Critical couplings of the tail (r² − 1)²/r¹⁰ outside a hard core in four dimensions, from Birman–Schwinger traces

In the continuum in four dimensions, H = −∇² − g v(r) (ħ = 1, mass ½), with v(r) = (r² − 1)²/r¹⁰ outside a hard core at r = 1, where the wavefunction vanishes. Bound states with ℓ = 0 appear at couplings g₁ < g₂ < …. Bound the first two from the sums Tₙ = Σⱼ gⱼ⁻ⁿ, then repeat for ℓ = 1 and for ℓ = 2.

Bounds are rounded outwards (lower ones down, upper ones up). Percentages come from the printed numbers.

At zero energy the decaying radial function is f/r², with f″ − f′/r = −g v f and f(∞) = 1. It fits the core when the Jost function D(g) = f(1) vanishes. In f = Σ(−g)ⁿfₙ, with f₀ = 1, the step from v fₙ to fₙ₊₁ turns r^(−p) into r^(2−p)/((p − 2)p). With D = Σ(−g)ⁿdₙ:

v f₀ = 1/r⁶ − 2/r⁸ + 1/r¹⁰
f₁ = 1/(24r⁴) − 1/(24r⁶) + 1/(80r⁸)
d₁ = 1/24 − 1/24 + 1/80 = 1/80 = 0.0125
v f₁ = 1/(24r¹⁰) − 1/(8r¹²) + 11/(80r¹⁴) − 1/(15r¹⁶) + 1/(80r¹⁸)
f₂ = 1/(1920r⁸) − 1/(960r¹⁰) + 11/(13440r¹²) − 1/(3360r¹⁴) + 1/(23040r¹⁶)
d₂ = 1/1920 − 1/960 + 11/13440 − 1/3360 + 1/23040 = 1/23040 ≈ 0.00004340278
v f₂ = 1/(1920r¹⁴) − 1/(480r¹⁶) + 23/(6720r¹⁸) − 1/(336r²⁰) + 47/(32256r²²) − 31/(80640r²⁴) + 1/(23040r²⁶)
f₃ = 1/(322560r¹²) − 1/(107520r¹⁴) + 23/(1935360r¹⁶) − 1/(120960r¹⁸) + 47/(14192640r²⁰) − 31/(42577920r²²) + 1/(14376960r²⁴)
d₃ = 1/14376960 ≈ 6.955573×10⁻⁸
d₄ = 1/15642132480, d₅ = 1/26278782566400, d₆ ≈ 1.585563×10⁻¹⁷

Decimals are shown rounded, and later steps use unrounded values. D is the determinant Π(1 − g/gⱼ) of a positive kernel, so T₁ = d₁, T₂ = d₁T₁ − 2d₂, and so on by Newton's identities:

T₂ = 1/6400 − 1/11520 = 1/14400 ≈ 0.00006944444
T₃ = 1/1152000 − 1/1843200 + 1/4792320 = 1/1872000 ≈ 5.341880×10⁻⁷
T₄ = 1/149760000 − 1/331776000 + 1/1150156800 − 1/3910533120 = 49/11456640000 ≈ 4.276996×10⁻⁹
T₅ ≈ 3.449860×10⁻¹¹, T₆ ≈ 2.786959×10⁻¹³

Positivity means Tₙ^(−1/n) < g₁ < Tₙ₋₁/Tₙ. By Bonferroni's inequalities, the first zero of D cut off at order n is a lower bound for odd n and an upper one for even n. A validated node count gives 123.733384 < g₁ < 123.733385, and brackets give each printed bound's relative error, from the middle of that interval.

n | Tₙ^(−1/n) | Tₙ₋₁/Tₙ | zero at order n
1 | 80 (35%) | none | 80 (35%)
2 | 120.0 (3.0%) | 180 (45%) | none
3 | 123.24 (0.40%) | 130.0 (5.1%) | 120.9 (2.3%)
4 | 123.656 (0.063%) | 124.9 (0.94%) | 123.97 (0.19%)
5 | 123.719 (0.012%) | 123.98 (0.20%) | 123.721 (0.010%)
6 | 123.7309 (0.0020%) | 123.786 (0.043%) | 123.73386 (0.00038%)

Four traces also define a 2×2 Ritz problem, (T₁ − gT₂)(T₃ − gT₄) = (T₂ − gT₃)², or g² − 1404g + 159120 = 0. Its roots G₁ ≈ 124.346 and G₂ ≈ 1279.7 give g₁ ≤ 124.35, 1.9 times closer than T₃/T₄, and g₂ ≤ 1280. Taking G₂⁻⁴ ≈ 3.73×10⁻¹³ out of T₄ raises that trace's bound from 123.6560 to g₁ ≥ 123.6587, which removes 3.5% of its error. Taking G₁⁻² ≈ 0.000064675 out of T₂ gives g₂ ≥ 457, which is 18% below the node count's g₂ ≈ 558.12.

For ℓ = 1, the divisor is (p − 2)(p + 2):
v f₀ = 1/r⁶ − 2/r⁸ + 1/r¹⁰
f₁ = 1/(32r⁴) − 1/(30r⁶) + 1/(96r⁸)
d₁ = 1/32 − 1/30 + 1/96 = 1/120 ≈ 0.008333333
v f₁ = 1/(32r¹⁰) − 23/(240r¹²) + 13/(120r¹⁴) − 13/(240r¹⁶) + 1/(96r¹⁸)
f₂ = 1/(3072r⁸) − 23/(33600r¹⁰) + 13/(23040r¹²) − 13/(60480r¹⁴) + 1/(30720r¹⁶)
d₂ = 1/3072 − 23/33600 + 13/23040 − 13/60480 + 1/30720 = 221/9676800 ≈ 0.00002283813
d₃ ≈ 3.101589×10⁻⁸, d₄ ≈ 2.511459×10⁻¹¹
T₂ = 1/14400 − 221/4838400 = 23/967680 ≈ 0.00002376819
T₃ = 23/116121600 − 221/1161216000 + 216313/2324754432000 ≈ 1.007982×10⁻⁷
T₄ ≈ 8.399848×10⁻¹⁰ − 5.428209×10⁻¹⁰ + 2.584658×10⁻¹⁰ − 1.004584×10⁻¹⁰ ≈ 4.551713×10⁻¹⁰
Then g² − 2122.516g + 417815.5 = 0, so 216.50 ≤ g₁ ≤ 219.6 and, from T₂, 575 ≤ g₂ ≤ 1903.

For ℓ = 2, the divisor is (p − 2)(p + 4):
v f₀ = 1/r⁶ − 2/r⁸ + 1/r¹⁰
f₁ = 1/(40r⁴) − 1/(36r⁶) + 1/(112r⁸)
d₁ = 1/40 − 1/36 + 1/112 = 31/5040 ≈ 0.006150794
v f₁ = 1/(40r¹⁰) − 7/(90r¹²) + 451/(5040r¹⁴) − 23/(504r¹⁶) + 1/(112r¹⁸)
f₂ = 1/(4480r⁸) − 7/(14400r¹⁰) + 451/(1088640r¹²) − 23/(141120r¹⁴) + 1/(39424r¹⁶)
d₂ = 1/4480 − 7/14400 + 451/1088640 − 23/141120 + 1/39424 = 23077/1676505600 ≈ 0.00001376494
d₃ ≈ 1.608447×10⁻⁸, d₄ ≈ 1.156536×10⁻¹¹
T₂ = 961/25401600 − 23077/838252800 = 2159/209563200 ≈ 0.00001030238
T₃ ≈ 6.336782×10⁻⁸ − 8.466531×10⁻⁸ + 4.825340×10⁻⁸ ≈ 2.695591×10⁻⁸
T₄ ≈ 1.6580023×10⁻¹⁰ − 1.4181167×10⁻¹⁰ + 9.893223×10⁻¹¹ − 4.626145×10⁻¹¹ ≈ 7.665934×10⁻¹¹
Then g² − 3068.840g + 944711.8 = 0, so 337.9 ≤ g₁ ≤ 347.1 and, from T₂, 706 ≤ g₂ ≤ 2722.

In these two cases node counts give g₁ ≈ 216.93 and 339.46, and g₂ ≈ 736.13 and 944.58, so g₂/g₁ goes from 4.51 to 3.39 and 2.78. Bargmann's 1/T₁ now falls short of g₁ by 45% and 52%, and T₂^(−1/2) by 5.4% and 8.2%. Since 347.1 < 457, the first ℓ = 2 level binds before the second ℓ = 0 level.